The best shape of cluster for the t–J model on the rectangular lattice at n = 2/3

Spin-½ electrons move on an infinite two-dimensional lattice, and the operators c are projected so that no site is doubly occupied. The bond vectors, in the lattice basis, are of two types:
  α (chains): (1,0), with t = 1, J = 1.5
  β (between chains): (0,1), with t = 0.8, J = 0.96
Each site has four bonds.

  H = Σ_bonds [−t T_ij + J(S_i·S_j − (1/4) n_i n_j)],

with T_ij = Σ_σ (c†_iσ c_jσ + h.c.), n_i = n_i↑ + n_i↓ and S_i the spin at i. There are n = 2/3 electrons per site, and e is the ground-state energy per site.

Which of these clusters of six sites gives the highest lower bound on e? Sites are named by position, so 10 is the site at (1,0).
  (a) 00 01 02 03 04 10
  (b) 01 02 03 04 10 11
  (c) 02 10 11 12 22 32
  (d) 02 10 11 12 21 31
  (e) 01 10 11 12 21 31
  (f) 01 02 10 11 12 22
  (g) 01 10 11 20 21 31
  (h) 00 01 02 10 11 12
  (i) 00 01 10 11 20 21

Bounds are rounded outwards (lower ones down, upper ones up), and a tiny safety margin can shift even round values. Gaps come from the printed numbers.

Averaging a ground state over the lattice's symmetries keeps its energy and gives equivalent terms equal means. So if a cluster operator h has the same total coefficient, for each type of term, as one cell of H − μ Σ n_i, then e − (2/3)μ = ⟨h⟩, which is at least the lowest level λ of h over all sectors of particle number and Sᶻ. Each bound has its own best μ, and a cluster's means refer to a mixture of the lowest states of h with the right density. A cell has one α bond and one β bond, so with the sites numbered as listed, equal weights are:
cluster | bonds | shape | weight of a bond (α, β) | of a site
(a) | α 16, β 12 23 34 45 | path | 1, 1/4 | 1/6
(b) | α 16, β 12 23 34 56 | path | 1, 1/4 | 1/6
(c) | α 14 45 56, β 23 34 | tree | 1/3, 1/2 | 1/6
(d) | α 14 35 56, β 23 34 | tree | 1/3, 1/2 | 1/6
(e) | α 13 35 56, β 23 34 | tree | 1/3, 1/2 | 1/6
(f) | α 14 25 56, β 12 34 45 | 4-ring, two dangling sites | 1/3, 1/3 | 1/6
(g) | α 13 24 35 56, β 23 45 | 4-ring, two dangling sites | 1/4, 1/2 | 1/6
(h) | α 14 25 36, β 12 23 45 56 | two 4-rings | 1/3, 1/4 | 1/6
(i) | α 13 24 35 46, β 12 34 56 | two 4-rings | 1/4, 1/3 | 1/6

Upper bounds come from trial states. Uncorrelated sites, filled at random, have energy −41/150. A Fermi sea with one fixed spin direction on each site in a quadrupled cell (a net spin of 0.08 per site, densities that differ by up to 0.56 on equivalent sites) gives e ≤ −0.8435. Separate strips holding 7/8 of the bonds, in matrix-product states of bond dimension 120, give e ≤ −1.1520. A gap is the distance from a lower bound to −1.1520, relative to the energy −41/150 + 1.1520 ≈ 0.8787 gained over the uncorrelated sites.

Each bound is at its best μ. N lists the particle numbers in one optimal mixture, with uncertified probabilities.
cluster | equal weights | optimized weights | gap | N | seconds
(a) | −2.0973 | −1.8443 | 79% | 3 (0.067), 4 (0.866), 5 (0.067) | 0.2
(b) | −2.0373 | −1.8037 | 74% | 3 (0.073), 4 (0.853), 5 (0.074) | 0.2
(c) | −1.7104 | −1.6143 | 53% | 3 (0.014), 4 (0.972), 5 (0.014) | 0.2
(d) | −1.7170 | −1.6198 | 53% | 4 | 0.2
(e) | −1.6741 | −1.4718 | 36% | 3 (0.03), 4 (0.94), 5 (0.03) | 0.2
(f) | −1.6493 | −1.5193 | 42% | 2 (0.045), 3 (0.089), 4 (0.686), 5 (0.180) | 0.2
(g) | −1.6245 | −1.5178 | 42% | 2 (0.15), 4 (0.69), 5 (0.02), 6 (0.14) | 0.1
(h) | −1.6346 | −1.6065 | 52% | 4 | <0.1
(i) | −1.5197 | −1.4765 | 37% | 3 (0.332), 4 (0.390), 5 (0.224), 6 (0.054) | <0.1

Cluster (e) is best after optimization, while with equal weights (i) is best. More bonds do not settle it: (h) has 7, against 5 in (e). Reweighting helps (a) most, by 0.2530.

The weights of (a), at μ = −1.14, round to
  h = −T_16 − 0.46 T_12 − 0.25 T_23 − 0.08 T_34 − 0.01 T_45 + 1.5 S_1·S_6 + 0.45 S_1·S_2 + 0.46 S_2·S_3 + 0.05 S_3·S_4 − 0.375 n_1 n_6 − 0.39 n_1 n_2 + 0.26 n_2 n_3 − 0.09 n_3 n_4 − 0.02 n_4 n_5 + 0.71 n_1 + 0.04 n_2 − 0.13 n_3 + 0.06 n_4 + 0.01 n_5 + 0.45 n_6.
With 0, 1, 2, … electrons the lowest levels are about 0.00, −0.62, −1.060, −1.082, −1.085, −1.083, −0.97. The proved minimum gives e ≥ −1.0851 − 1.14 × 2/3 = −1.8451. A separate certificate, not shown, has less rounded coefficients, and its own minimum over all particle numbers gives −1.8443.

The weights of (i), at μ = −0.52, round to
  h = −(T_13 + T_24 + T_35 + T_46)/4 − 0.37(T_12 + T_56)/2 − 0.43 T_34 + 1.5(S_1·S_3 + S_2·S_4 + S_3·S_5 + S_4·S_6)/4 + 0.17(S_1·S_2 + S_5·S_6)/2 + 0.79 S_3·S_4 − 0.375(n_1 n_3 + n_2 n_4 + n_3 n_5 + n_4 n_6)/4 − 0.03(n_1 n_2 + n_5 n_6)/2 − 0.21 n_3 n_4 − 0.06(n_1 + n_2 + n_5 + n_6)/4 + 0.58(n_3 + n_4)/2.
The levels are about 0.00, −0.52, −0.98, −1.130, −1.129, −1.130, −1.130. The proved minimum gives e ≥ −1.1303 − 0.52 × 2/3 ≥ −1.4770. A separate certificate with less rounded coefficients gives −1.4765.

For (e), at μ = −0.41, h is the sum over rows of the coefficient times the average of the operators.
operators | equal share | mean at equal shares (uncertified) | optimized coefficient, rounded
T_ij on α bonds, total −1:
  T_13 | 1/3 | 0.57 | −0.38
  T_35 | 1/3 | 0.16 | −0.52
  T_56 | 1/3 | 0.01 | −0.1
S_i·S_j on α bonds, total 1.5:
  S_1·S_3 | 1/3 | −0.19 | 0.59
  S_3·S_5 | 1/3 | −0.11 | 0.74
  S_5·S_6 | 1/3 | −0.71 | 0.17
n_i n_j on α bonds, total −0.375:
  n_1 n_3 | 1/3 | 0.28 | −0.1
  n_3 n_5 | 1/3 | 0.67 | −0.185
  n_5 n_6 | 1/3 | 0.98 | −0.09
n_i, total 0.41:
  n_1 | 1/6 | 0.48 | −0.01
  n_2, n_4 | 1/3 | 0.43 | −0.03
  n_3 | 1/6 | 0.69 | 0.21
  n_5 | 1/6 | 0.98 | 0.15
  n_6 | 1/6 | 1.00 | 0.09
The terms that leave no choice add −0.8(T_23 + T_34)/2 + 0.96(S_2·S_3 + S_3·S_4)/2 − 0.24(n_2 n_3 + n_3 n_4)/2.
The levels are about 0.00, −0.74, −1.199, −1.202, −1.201, −1.201, −1.15. The proved minimum gives e ≥ −1.2016 − 0.41 × 2/3 ≥ −1.4750. A separate certificate with less rounded coefficients gives −1.4718. Equal weights let ⟨n_5 n_6⟩ exceed ⟨n_1 n_3⟩ by 0.70, and the optimum brings both to about 0.40.

The gap 0.3198 of (e) splits among the terms of H by the difference of their uncertified means:
term | coefficient per site | mean in the bound | in the best trial state | part of the gap
T_ij on α bonds | −1 | 0.4834 | 0.3339 | 0.150
T_ij on β bonds | −0.8 | 0.4808 | 0.3042 | 0.141
S_i·S_j on α bonds | 1.5 | −0.1690 | −0.1634 | 0.008
n_i n_j on α bonds | −0.375 | 0.3968 | 0.4367 | −0.015
S_i·S_j on β bonds | 0.96 | −0.1128 | −0.0685 | 0.043
n_i n_j on β bonds | −0.24 | 0.3880 | 0.4176 | −0.007

Two shapes can share H, each adding its own λ. Pairing (e) with (i) gives −1.4658, and pairing it with (a), (b), (c), (d), (f), (g) or (h) gains nothing at this precision.

Result: −1.4658 ≤ e ≤ −1.1520, a gap of 36%. The lower bound comes from pairing (e) with (i), by a separate certificate that is not shown. The best mean-field energy found, −0.8435, is too high by 0.3085 to 0.6223.

With J tripled, the optimized bounds become (a) −3.7760, (b) −3.7545, (c) −3.2872, (d) −3.3943, (e) −3.1057, (f) −3.2801, (g) −3.2930, (h) −3.6324 and (i) −3.2930, so the lead is unchanged.